Local energies of the spin-(½, 1) XX dimerized J₁–J₂ chain with a staggered field along z

Each cell n ∈ ℤ has spins aₙ and bₙ of lengths ½ and 1 (ħ = 1), and

H = Σₙ [aˣₙbˣₙ + aʸₙbʸₙ + 0.5 (bˣₙaˣₙ₊₁ + bʸₙaʸₙ₊₁) − 0.5 (aˣₙaˣₙ₊₁ + aʸₙaʸₙ₊₁ + bˣₙbˣₙ₊₁ + bʸₙbʸₙ₊₁) + 0.25 aᶻₙ − 0.25 bᶻₙ].

Bound the ground-state energy per cell, e, by Barta's inequality with Jastrow functions.

Bounds are rounded outwards (lower ones down, upper ones and ⟨H⟩ up), but a fraction's decimal after ≈ is rounded to the nearest. Gaps come from the printed bounds.

Turning every aₙ by π about z leaves no positive off-diagonal element. The ground state is then nonnegative, so for any ψ > 0, e is an average of the local energy Hψ/ψ per cell over configurations, and at least its minimum. For spins of length s and z component m, put ψ = φ Π √binomial(2s, s + m). A step from m to m ± 1 then contributes s ∓ m in place of a square root. A pattern lists the sites in the order a₁, b₁, a₂, … and repeats. In patterns, +, 0 and − are m = 1, 0 and −1.

For φ = 1 the local energy is −0.125 on ↑+, −1.125 on ↑0, −1.875 on ↓+, −1.375 on ↓0, −1.75 on ↑+↓− and −2.25 on ↑−↓+, and a search of all patterns finds nothing lower than −2.25.

For φ = Πₙ u^(bᶻₙ) v^((bᶻₙ)²), lowering aᶻₙ and raising bᶻₙ multiplies φ by u v^(2bᶻₙ + 1); lowering bᶻₙ and raising aᶻₙ₊₁, by u⁻¹ v^(−2bᶻₙ + 1); lowering aᶻₙ and raising aᶻₙ₊₁, by 1; lowering bᶻₙ and raising bᶻₙ₊₁, by v^(−2bᶻₙ + 2bᶻₙ₊₁ + 2) (with the values before the move).

pattern | local energy | at u = 7/6, v = 7/6
↑+ | −0.125 | −0.1250
↑0 | 0.125 − 0.5v² − 0.75uv | −1.5764
↑− | 0.375 − 1.5uv⁻¹ | −1.1250
↓+ | −0.375 − 1.5u⁻¹v⁻¹ | −1.4770
↑0↓0 | −0.25 − 0.375(u⁻¹v + uv) − 0.5v² | −1.8160
↑−↓+ | −0.25 − 0.5(u⁻¹v⁻¹ + uv⁻¹) − v⁻² | −1.8520
↑0↓+↓0 | −0.625 − 0.5u⁻¹v⁻¹ − 0.25(u⁻¹v + uv) − (1/6)v² | −1.8095

Each piece of the local energy depends on at most three consecutive spins, so a configuration is a path through overlapping words, and the lowest is a cycle. The table shows a few, including the lowest from a search of them all, the pattern ↑−↓+, so e ≥ −363/196 ≈ −1.8520.

A matrix-product state of bond dimension 32 gives e ≤ −1.533. Each row below optimizes one factor for every product of z components of its type, but for the conserved total, whose factor affects only ⟨H⟩ and is tuned for that. Distances count places in the order above. The factors printed above were simplified, so a row of the same type can do better. A gap is the distance to −1.533 as a fraction of |e| ≈ 1.533.

products | factors | e ≥ | gap | some lowest patterns | ⟨H⟩ in ψ | time without ⟨H⟩
one site | 2 | −1.829 | 19% | ↑0↓0, ↑−↓+, ↑0↓+↓0 | −1.371 | 0.01 s
pairs, distance ≤ 1 | 4 | −1.757 | 15% | ↑+↓−, ↑0↓0, ↑0↓+↓0 | −1.404 | 0.02 s
pairs, distance ≤ 2 | 6 | −1.626 | 6.1% | ↑+↓−, ↑0↓0, ↓+↓+↓0 | −1.473 | 0.05 s
pairs, distance ≤ 3 | 8 | −1.609 | 5.0% | ↑+↑0↓−, ↑−↓+↓+, ↑0↑0↓0↓+↓+↓− | −1.487 | 0.08 s
pairs, distance ≤ 4 | 10 | −1.593 | 3.9% | ↓+↓+↓0, ↑+↑+↓−↓−, ↑0↓+↑−↓+↓0 | −1.500 | 0.4 s
degree ≤ 4, distance ≤ 1 | 6 | −1.754 | 14% | ↑+↓−, ↑0↓0, ↑0↓+↓0 | −1.405 | 0.04 s
degree ≤ 4, distance ≤ 2 | 16 | −1.620 | 5.7% | ↑0↑−, ↑0↓0, ↓+↓0 | −1.475 | 0.1 s

So local energies and that state give −1.593 ≤ e ≤ −1.533. The lower bound comes from the optimized factors of the row “pairs, distance ≤ 4”, by a separate certificate that is not printed. For comparison, locally translation-invariant density matrices on seven spins give e ≥ −1.570 (1 s), a gap of 0.037, which is 1.6 times narrower than the 0.060 of local energies. Altogether, with those density matrices, −1.570 ≤ e ≤ −1.533.